Four protons in the 0h11/2 shell with a Gaussian force: bounds on the ground state

Four protons occupy one j = 11/2 orbit, a finite basis of 12 states, as in the simplest model of ¹⁵⁰Er on a ¹⁴⁶Gd core. In MeV,
H = −2 n₀ − 1.5 n₂ − 0.75 n₄ − 0.12 n₆ + 0.43 n₈ + 1.3 n₁₀,
where n_J counts the pairs of angular momentum J = 0, 2, …, 10. The pair energies come, scaled and rounded, from an attraction ∝ exp(−r²/μ²) in even partial waves, and a repulsion half as strong in odd ones, with μ = 2 in units of the oscillator length. Bound E, the lowest of the 33 levels with any total spin I.

After allowing for any numerical error, bounds are rounded outwards (lower ones down, upper ones up), and the certificate's collected terms down. Gaps and percentages come from the printed numbers.

⟨H⟩ depends only on the mean n_J ≥ 0, so minimizing it under any conditions that every state obeys bounds E from below. There are 4·3/2 = 6 pairs, so E ≥ 6·(−2) = −12. That minimum has n₀ = 6.

The square of the rank-k multipole operator (k = 1, …, 11) can't be negative. Recoupled into pairs, it is G_k = 4 + 2 Σ R_k(J) n_J ≥ 0, with R_k(J) = −12{11/2 11/2 J; 11/2 11/2 k} (a 6j symbol). With v particles unpaired (the seniority), the quasi-spin Casimir gives n₀ = (4 − v)(10 − v)/24. The levels divide into 1 with v = 0, 5 with v = 2 and 27 with v = 4, so n₀ ≤ 5/3.

Of these 12 inequalities the minimum violates seven. Each step imposes the violated one that raises the bound most. Only the closest runners-up are named, and bounds come from the unrounded minima.
1. G₁ = 4 − (286 n₀ + 262 n₂ + 206 n₄ + 118 n₆ − 2 n₈ − 154 n₁₀)/143 is −8 there. Imposing G₁ ≥ 0 gives E ≥ −3.420, at n₀ = 17/5 and n₁₀ = 13/5. In its place, G₁₁ (which was −8.0) would give −6.117, G₃ (which was −8.0) would give −7.749 and n₀ ≤ 5/3 would give −9.834.
2. G₃ = 4 − (6006 n₀ + 3198 n₂ − 1058 n₄ − 2730 n₆ + 294 n₈ + 2574 n₁₀)/3003 is −5.03 there. Imposing G₃ ≥ 0 gives E ≥ −2.234, at n₀ ≈ 1.92, n₆ ≈ 0.247 and n₈ ≈ 3.83. In its place, G₁₁ (which was −2.8) would give −2.317, G₅ (which was −4.5) would give −2.674 and n₀ ≤ 5/3 would give −2.834.
3. G₇ = 4 − (461890 n₀ − 204782 n₂ + 127585 n₄ − 114855 n₆ + 182055 n₈ + 27775 n₁₀)/230945 is −2.74 there. Imposing G₇ ≥ 0 gives E ≥ −2.171, at n₀ ≈ 2.11, n₆ ≈ 1.76, n₈ ≈ 0.596 and n₁₀ ≈ 1.54. In its place, n₀ ≤ 5/3 would give −2.199.
4. G₅ = 4 − (14586 n₀ − 102 n₂ − 5695 n₄ + 4953 n₆ − 2445 n₈ + 4851 n₁₀)/7293 is −2.2 there. Imposing G₅ ≥ 0 gives E ≥ −2.145, at n₀ = 5/3, n₂ = 35/69, n₆ ≈ 0.975, n₈ = 130/69 and n₁₀ ≈ 0.967. In its place, G₉ (which was −1.7) would give −2.145.
Now all 12 hold. For a certificate, subtract the conditions with rounded multipliers, collect terms, and give all 6 pairs the lowest coefficient:
H ≥ H − 0.9627 G₁ − 0.2196 G₃ − 0.03786 G₇ − 0.01181 G₅
≥ −4.9279 + 0.4639 n₀ + 0.4639 n₂ + 0.5711 n₄ + 0.4639 n₆ + 0.4639 n₈ + 0.4638 n₁₀
≥ −4.9279 + 6·0.4638 ≥ −2.146. The unrounded certificate, which isn't printed, proves the stronger −2.145.
Leaving out one group at a time, the linear program falls to −9.834 without the odd-rank G_k, and can spare seniority or the even-rank G_k.

Trial states in this sector bound E from above. The one of seniority 0, with n_J ≈ 1.67, 0.33, 0.60, 0.87, 1.13, 1.40, gives E ≤ −2.079. The best vector in 33 determinants (8 ms), with n_J ≈ 1.65, 0.42, 0.34, 0.91, 1.50, 1.18, gives E ≤ −2.0954. The best vector's excess of 0.0506 MeV over −2.146 comes from the certificate's terms (multiplier times value in the unrounded state), led by 0.1073·0.341 for n₄ (72%) and 0.2196·0.0490 for G₃ (21%). The other 7% is rounding and smaller terms.

For O of the form a†a†a† (T1) or a†a†a (T2), the three-body terms of O†O + OO† ≥ 0 cancel, which leaves 28 matrix conditions on the n_J, of size ≤ 6. Step 4 violates twelve, above all T2 at rank 5/2. That one implies −96 n₀ − 5 n₂ + 221 n₄ + 2 n₆ + 91 n₈ − 35 n₁₀ ≥ 0, where step 4 has −23, and this cut alone gives −2.141. With all 28, a minimum (uncertified) has n_J ≈ 1.63, 0.48, 0.17, 0.93, 1.76, 1.04.
conditions | E ≥ | gap | time
sum rules | −12.000 | 273% | <1 ms
linear program | −2.145 | 1.4% | <1 ms
+ T1 | −2.145 | 1.4% | 20 ms
+ T2 | −2.1046 | 0.25% | 50 ms
Gaps to the upper bound are shares of the 3.6227 MeV of binding below 1.5273, the mean energy of all states. So −2.1046 ≤ E ≤ −2.0954 MeV, with the lower bound from the T2 row, whose own certificate isn't printed.

For neighbouring particle numbers, the two lower bounds and the upper one are:
protons | levels | linear program | + T1, T2 | E ≤
2 | 6 | −2.00 | −2.00 | −1.99
3 | 15 | −2.24 | −2.13 | −1.19
4 | 33 | −2.15 | −2.11 | −2.09
5 | 49 | −1.49 | −1.29 | −0.37
6 | 58 | −0.44 | −0.27 | −0.26
The second difference E(3) + E(5) − 2E(4) is therefore between 0.76 and 2.66 MeV. So E(4) lies below the mean of its neighbours.